Stability against breakup of a negative biexciton with hole masses 1.5 and 1 and electron masses 3, 1.5 and 1

Five point charges move in continuous three-dimensional space, with H = Σ pᵢ²/2mᵢ + Σᵢ<ⱼ qᵢqⱼ/rᵢⱼ and ħ = 1. Particles 1 to 5 have charges −1, +1, −1, +1, −1 and masses 3, 1.5, 1.5, 1, 1. E is the bottom of the spectrum, at zero total momentum. Labels such as 12 name groups of particles. Is there a bound state, and by how much?

All bounds are rounded outwards (lower ones down, upper ones up). Percentages come from the printed numbers and, except the first trial function's, are rounded down.

By the HVZ theorem the continuum starts at the lowest breakup into two fragments. A trial energy proves binding only against lower bounds on those. A fragment with no attraction counts as 0, and a pair with attraction −g/r and ν = 1/mᵢ + 1/mⱼ has −g²/(2ν). Triples are bounded below by a verified local energy (Barta) or by their pairs, and quadruples by a splitting into triples. Upper bounds come from Gaussians or from their own breakups. Rounded outwards:
12: g = 1, ν = 1, energy −0.5
14: g = 1, ν = 4/3, energy −0.375
23: g = 1, ν = 4/3, energy −0.375
25: g = 1, ν = 5/3, energy −0.3
34: g = 1, ν = 5/3, energy −0.3
45: g = 1, ν = 2, energy −0.25
123: [−0.50092, −0.50000], not shown to be below its pair 12
124: [−0.50085, −0.50000], not shown to be below its pair 12
125: [−0.50084, −0.50000], not shown to be below its pair 12
134: [−0.37725, −0.37521], at least 0.056% below its pair 14
145: [−0.37583, −0.37500], not shown to be below its pair 14
234: [−0.37618, −0.37500], not shown to be below its pair 23
235: [−0.37618, −0.37500], not shown to be below its pair 23
245: [−0.30165, −0.30022], at least 0.073% below its pair 25
345: [−0.30165, −0.30022], at least 0.073% below its pair 34
1234: [−0.90795, −0.80855]
1235: [−0.59268, −0.50000]
1245: [−0.83444, −0.75190]
1345: [−0.46805, −0.37521]
2345: [−0.70974, −0.63442]

The breakups are:
fragments | their charges | energy
1234 + 5 | 0, −1 | [−0.90795, −0.80855]
345 + 12 | −1, 0 | [−0.80165, −0.80022]
125 + 34 | −1, 0 | [−0.80084, −0.80000]
1245 + 3 | 0, −1 | [−0.83444, −0.75190]
235 + 14 | −1, 0 | [−0.75118, −0.75000]
145 + 23 | −1, 0 | [−0.75083, −0.75000]
123 + 45 | −1, 0 | [−0.75092, −0.75000]
134 + 25 | −1, 0 | [−0.67725, −0.67521]
2345 + 1 | 0, −1 | [−0.70974, −0.63442]
124 + 35 | +1, −2 | [−0.50085, −0.50000]
1235 + 4 | −2, +1 | [−0.59268, −0.50000]
1345 + 2 | −2, +1 | [−0.46805, −0.37521]
234 + 15 | +1, −2 | [−0.37618, −0.37500]
245 + 13 | +1, −2 | [−0.30165, −0.30022]
135 + 24 | −3, +2 | 0
The threshold is in [−0.90795, −0.80855].

A first trial function is exp(−Σ aᵢⱼrᵢⱼ²), with a₁₂ = 0.28, a₁₄ = 0.0011, a₂₃ = 0.0011, a₂₅ = 6.9×10⁻⁴, a₃₄ = 0.10, a₄₅ = 4.8×10⁻⁴ and the rest zero. Its kinetic energy is (3/2)Σaν ≈ (3/2)(0.28 × 1 + 0.0011 × 4/3 + 0.0011 × 4/3 + 6.9×10⁻⁴ × 5/3 + 0.10 × 5/3 + 4.8×10⁻⁴ × 2) ≈ 0.678. Each ⟨1/r⟩ is √(8/(πΩ)), where Ω is the pair's resistance in a network of conductances aᵢⱼ: Ω₁₂ = 3.564, Ω₁₃ = 406.9, Ω₁₄ = 405.8, Ω₁₅ = 925.2, Ω₂₃ = 406.5, Ω₂₄ = 405.4, Ω₂₅ = 922.9, Ω₃₄ = 9.939, Ω₃₅ = 1000, Ω₄₅ = 995.7. The potential energy is −0.8453 + 0.07911 − 0.07922 + 0.05246 − 0.07915 + 0.07926 − 0.05253 − 0.5062 + 0.05046 − 0.05057 ≈ −1.352. The total, about −0.674, is 26% short of −0.90795.

Sums of such Gaussians, with every aᵢⱼ locally optimized as a random search adds terms, under a growing cap on their widths, give in ball arithmetic the upper bounds U. Margins are relative, and rounded down.
Gaussians | U | margin below −0.90795 | below −0.80855 (no proof) | seconds
1 | −0.673 | −25.9% | −16.8% | 0.09
4 | −0.781 | −14.0% | −3.41% | 0.3
12 | −0.797 | −12.3% | −1.43% | 0.9
35 | −0.79943 | −12.0% | −1.13% | 1.9
100 | −0.80815 | −11.0% | −0.0495% | 5.3
300 | −0.80887 | −11.0% | 0.0395% | 25
With one Gaussian, this search didn't improve on the function above.

The best U is 3.2×10⁻⁴ below the fragments' own upper bound, but two upper bounds prove nothing. Binding stays unproved until 1234 + 5 and 1245 + 3 can be shown to lie above −0.80887. A separate splitting of H into triples gives E ≥ −1.2130, so the binding energy is at most 0.405.

In the last trial state (⟨1/r⟩ is rounded so as to raise the energy, and ⟨r⟩ is uncertified):
pairs | qᵢqⱼ | ⟨1/r⟩ | ⟨r⟩ | ⟨r⟩ of the pair alone
12 | −1 | 0.86496 | 1.87 | 1.50
13 | +1 | 0.31311 | 4.53 | –
14 | −1 | 0.41405 | 4.27 | 2.00
15 | +1 | 0.0032534 | 391 | –
23 | −1 | 0.41295 | 4.26 | 2.00
24 | +1 | 0.30502 | 4.70 | –
25 | −1 | 0.0032533 | 391 | 2.50
34 | −1 | 0.54392 | 2.77 | 2.50
35 | +1 | 0.0032533 | 391 | –
45 | −1 | 0.0032534 | 391 | 3.00